Spin-polarized electrons in the n = 1 Landau level at ν = 3/5 with Thomas–Fermi repulsion: bounds in the thermodynamic limit

Spin-polarized electrons are restricted to the n = 1 Landau level of the infinite plane, at filling ν = 3/5. In units of the magnetic length ℓ and e²/ℓ, the potential's Fourier transform is 2πf(q)/q with f = q/(2 + q), the level's form factor is F(q) exp(−q²/4) with F = 1 − (1/2) q², and a uniform background cancels the q = 0 term. Bound e, the least energy per particle of a translation-invariant state.

Bounds are rounded outwards (lower ones down, upper ones up). Gaps come from the printed numbers.

A full level has the exchange energy −X, with X = ½∫ f F² exp(−q²/2) dq ≈ 0.129786 (rounded up), and uniform Hartree–Fock has e₀ = −νX ≈ −0.07787. Fourier components b_G of the local filling add Σ b_G² U(G)/(2ν), where U is the direct minus the exchange potential. These periodic states (the crystals are triangular), averaged over translations, bound e from above. Each shows its first shells with |b_G| > 0.002, with U at the unrounded G, and r collects the other shells and the rounding.
Stripes of wave number 1.3, G ≈ 1.30, 2.60, 3.90: e₀ + (5/6)·[2·0.303²·(−0.040) + 2·0.094²·(−0.024) + 2·0.062²·(−0.012) + r] ≤ −0.08448, with r ≈ −8×10⁻⁵.
Hole crystal, G ≈ 1.70, 2.95, 3.41: e₀ + (5/6)·[6·0.193²·(−0.030) + 6·0.048²·(−0.024) + 6·0.018²·(−0.020) + r] ≤ −0.08377, with r ≈ −1×10⁻⁵.
Two-hole bubbles, G ≈ 1.20, 2.09, 2.41: e₀ + (5/6)·[6·0.177²·(−0.040) + 6·0.012²·(−0.023) + 6·0.042²·(−0.023) + r] ≤ −0.08497, with r ≈ −0.00074.
Three-hole bubbles, G ≈ 0.98, 1.70, 1.97: e₀ + (5/6)·[6·0.174²·(−0.027) + 6·0.019²·(−0.030) + 6·0.047²·(−0.024) + r] ≤ −0.082, with r ≈ −0.0006.

The pair projector on relative angular momentum m has the Fourier transform 4π L_m(q²) exp(−q²/2), with Laguerre's L_m. A positive-definite interaction costs at least its Hartree energy less its self-energy, which for that projector is ν − (−1)^m per particle. Pairs with even m don't occur, so their energies can be changed freely, and the others can be lowered. So add any pair energies w_m with w_m ≤ 0 for odd m and P(q) = f F² + 2q Σ w_m L_m(q²) ≥ 0 for q ≥ 0. As hole pairs can't be negative, the number of pairs per particle at each odd m is also at least 2(2ν − 1)/ν = 2/3. Then e ≥ −X − (2/5) Σ_even w_m + (14/15) Σ_odd w_m.
With w₀, …, w₄ = −0.05517, 0, −0.05448, −0.00427, 0, Σ w_m L_m(x) = −0.11392 + 0.12177 x − 0.06729 x²/2! + 0.00427 x³/3!, at x = q². An exact root count shows P ≥ 0, with local minima of 8.5×10⁻⁶ at q ≈ 1.54 and 0.00063 at q ≈ 3.08. So e ≥ −0.129786 + (−2/5)·(−0.10965) + (14/15)·(−0.00427) ≥ −0.08992.

The table gives the best such bound, with w_m to six places, as more m are used, so its rows are separate certificates that can beat the more coarsely rounded working above. It also describes the dual optimum (uncertified): the rings where P = 0, which carry all its structure factor, and its pairs per particle in each channel, which would be 6/5 without correlations.
m ≤ | e ≥ | gap | first rings, q | pairs, m = 1, 3, … | time
0 | −0.12979 | 631% | – | – | 40 ms
2 | −0.12979 | 631% | – | – | 0.1 s
4 | −0.08991 | 70% | 1.54, 3.08 | 0.86, 0.67 | 0.2 s
6 | −0.08991 | 70% | 1.55, 3.10 | 0.85, 0.67, 2.75 | 0.3 s
8 | −0.08991 | 70% | 1.55, 3.10 | 0.85, 0.67, 2.75, 0.97 | 0.3 s
12 | −0.08977 | 68% | 1.51, 2.82, 3.30 | 0.87, 0.67, 2.47, 1.08 | 0.2 s
20 | −0.08974 | 67% | 1.50, 2.83, 3.36 | 0.88, 0.67, 2.40, 1.19 | 0.5 s
32 | −0.08973 | 67% | 1.50, 2.78, 3.14 | 0.88, 0.67, 2.37, 1.22 | 1 s
So −0.08973 ≤ e ≤ −0.08497, with the lower bound from the row m ≤ 32, whose own certificate isn't printed. Gaps are shares of e₀ − (−0.08497) = 0.0071, and include the trial state's error.

Other fillings, with m ≤ 20:
ν | e ≥ | e ≤ | best state tried
1/6 | −0.03591 | −0.03483 | electron crystal
1/4 | −0.05045 | −0.04618 | electron crystal
1/3 | −0.06200 | −0.05446 | electron crystal
2/5 | −0.06971 | −0.06256 | two-electron bubbles
1/2 | −0.08088 | −0.07351 | two-electron bubbles